Lehmann's bounds on three ¹Σ⁺ levels of LiHeH₂⁵⁺ (line, R = 0.8 bohr)

Two electrons move in the continuum around fixed nuclei: He, Li, H(1) and H(2) lie on a line in that order, with spacing R, where R = 0.8. In atomic units Ĥ = h₁ + h₂ + 1/r₁₂, with h = −∇²/2 − 2/r_He − 3/r_Li − 1/r_H(1) − 1/r_H(2). Energies omit the nuclear repulsion, 1/0.8 + 3/0.8 + 6/0.8 + 2/1.6 + 3/1.6 + 2/2.4 ≈ 16.458. The point group is C∞v, of whose rotations about the z axis only multiples of 45° are used to sort the states. In the sector ¹Σ⁺ (totally symmetric), the levels are E₀ ≤ E₁ ≤ …, with each multiplet counted once. Enclose the lowest few together.

Energy bounds are rounded outwards (lower ones and ρ down, upper ones up), and certified gaps are rounded up. Heights above E₀ and their percentages come from the printed bounds.

The states of h below −1.19 are counted by the eigenvalues above 1 of its Birman–Schwinger kernel. Expanding that in 2024 Sturmians, with a bound on the rest, shows that eigenvalue number 31 is at most 0.96, so there are only 30: 10×σ + 6×π + 3×δ + φ. Gaussian orbitals |i⟩ approximate those, and 5×σ + 3×π + δ more allow for correlation. Bounds on their residuals prove h ≥ Σ eᵢ|i⟩⟨i| − 1.19(1 − P), where P projects on all 43. These are the main ones used below, with their radius about the centre of charge, their mean inverse distance from each kind of centre (which shows where they sit) and their e:

orbital | √⟨r²⟩ | ⟨1/r_He⟩ | ⟨1/r_Li⟩ | ⟨1/r_H(1)⟩ | ⟨1/r_H(2)⟩ | e
1σ | 0.587 | 1.43 | 3.00 | 1.19 | 0.61 | −8.922
2σ | 1.04 | 1.84 | 1.28 | 1.21 | 0.69 | −5.578
3σ | 1.35 | 0.93 | 1.24 | 1.23 | 1.13 | −4.259
4σ | 1.7 | 0.77 | 0.78 | 0.71 | 0.73 | −2.990
5σ | 2.1 | 0.63 | 0.68 | 0.83 | 0.65 | −2.513
6σ | 2.5 | 0.64 | 0.67 | 0.54 | 0.51 | −2.128

Without repulsion a configuration has its bare energy, the sum of its e. A state with an electron outside P is only known to lie above −8.922 − 1.19 = −10.112, a ceiling on every bound from these orbitals. Bazley's projection restores part of the repulsion: by Cauchy–Schwarz, 1/r₁₂ is at least the operator that is (Q r₁₂ Q)⁻¹ on a set Q of configurations and 0 elsewhere, so that replacement lowers every level.

Alone in Q, a configuration is lifted by 1/⟨r₁₂⟩, which is less than its true ⟨1/r₁₂⟩, while the others stay at their bare energies. The lowest few are:

sector | configuration | bare | ⟨r₁₂⟩ | bare + 1/⟨r₁₂⟩ | ⟨1/r₁₂⟩
¹Σ⁺ | (1σ)² | −8.922 − 8.922 = −17.844 | 0.7077 | −16.43 | 1.90
¹Σ⁺ | 1σ 2σ | −8.922 − 5.578 = −14.500 | 0.9345 | −13.43 | 1.41
¹Σ⁺ | 1σ 3σ | −8.922 − 4.259 = −13.181 | 1.376 | −12.45 | 1.09
¹Σ⁺ | 1σ 4σ | −8.922 − 2.990 = −11.912 | 1.657 | −11.31 | 0.768
¹Σ⁺ | 1σ 5σ | −8.922 − 2.513 = −11.435 | 2.017 | −10.94 | 0.691
¹Σ⁺ | (2σ)² | −5.578 − 5.578 = −11.156 | 1.252 | −10.36 | 1.16
¹Σ⁺ | 1σ 6σ | −8.922 − 2.128 = −11.050 | 2.384 | −10.63 | 0.609

That projection supplies a ρ ≤ Eₙ. Take the lowest n Ritz functions ψ of K correlated Gaussians, with upper bounds λ and residuals r = (Ĥ − λ)ψ. If their matrix of (Ĥ − x)(Ĥ − ρ) has k negative eigenvalues, then at least k levels lie between x and ρ, so Eₙ₋ₖ > x. That is Lehmann's bound. Even with half its kinetic energy, h is certified to stay above −14.2. So with T the electrons' kinetic energy and any s > 0, Ĥ + c ≥ (T + s)/2 for c = 28.4 + s/2. Dividing the product by Ĥ + c gives a weighted bound, in which (ρ + c)μ takes the place of ‖r‖² when x is near λ, for a certified μ ≥ 2⟨r|(T + s)⁻¹|r⟩. For comparison, "one by one" estimates the gap from applying that to single functions from the top down, each taking as its ρ the better of the result for the level above and Bazley's bound on it.

¹Σ⁺ has 15·16/2 (σ⊗σ) + 9·10/2 (π⊗π) + 4·5/2 (δ⊗δ) + 1·2/2 (φ⊗φ) = 176 configurations. With Q made from the lowest orbitals:

orbitals | size of Q | E₀ ≥ | E₁ ≥ | E₂ ≥ | E₃ ≥
1 | 1 | −16.432 | −14.500 | −13.181 | −11.912
2 | 3 | −16.409 | −13.426 | −13.181 | −11.912
3 | 6 | −16.354 | −13.417 | −12.365 | −11.912
5 | 7 | −16.344 | −13.417 | −12.363 | −11.912
8 | 13 | −16.333 | −13.400 | −12.361 | −11.435
12 | 25 | −16.315 | −13.370 | −12.319 | −11.283
18 | 47 | −16.309 | −13.363 | −12.318 | −11.263
30 | 83 | −16.300 | −13.354 | −12.306 | −11.261
36 | 121 | −16.288 | −13.324 | −12.300 | −11.238
43 | 176 | −16.182 | −13.264 | −12.215 | −11.217

Take n = 3, ρ = −11.217, s = 5 and c = 30.9. In brackets is each Ritz value's gap to its weighted lower bound, with both rounded outwards:

K | λ₀ | λ₁ | λ₂ | seconds
12 | −15.966 (1.808) | −13.065 (3.726) | −11.929 (3.391) | 0.3
24 | −16.044 (0.249) | −13.159 (1.133) | −12.092 (1.997) | 0.6
48 | −16.066 (0.052) | −13.198 (0.212) | −12.137 (0.654) | 1.6
96 | −16.0703 (0.0092) | −13.206 (0.037) | −12.150 (0.097) | 5.2
192 | −16.07109 (0.00096) | −13.2073 (0.0039) | −12.152 (0.012) | 18
384 | −16.07117 (0.00012) | −13.20747 (0.00051) | −12.1523 (0.0015) | 69

At K = 384, the certified gaps compare with the estimates from the matrix's diagonal alone:

level | ‖r‖²/(ρ − λ) | unweighted gap | μ(ρ + c)/(ρ − λ) | weighted gap | one by one
E₀ | 0.729/4.85417 ≈ 0.15 | 0.16 | 2.71×10⁻⁵·19.683/4.85417 ≈ 0.00011 | 0.00012 | 0.00017
E₁ | 0.849/1.99047 ≈ 0.43 | 0.43 | 5.03×10⁻⁵·19.683/1.99047 ≈ 0.00050 | 0.00051 | 0.00089
E₂ | 0.809/0.9353 ≈ 0.86 | 0.87 | 6.88×10⁻⁵·19.683/0.9353 ≈ 0.0014 | 0.0015 | 0.0014

level | leading configurations (uncertified) | best enclosure | height above E₀
E₀ | (1σ)² 98% | [−16.07129, −16.07117] | —
E₁ | 1σ 2σ 95% | [−13.20798, −13.20747] | [2.86319, 2.86382] (±0.011%)
E₂ | 1σ 3σ 91% | [−12.1538, −12.1523] | [3.91737, 3.91899] (±0.021%)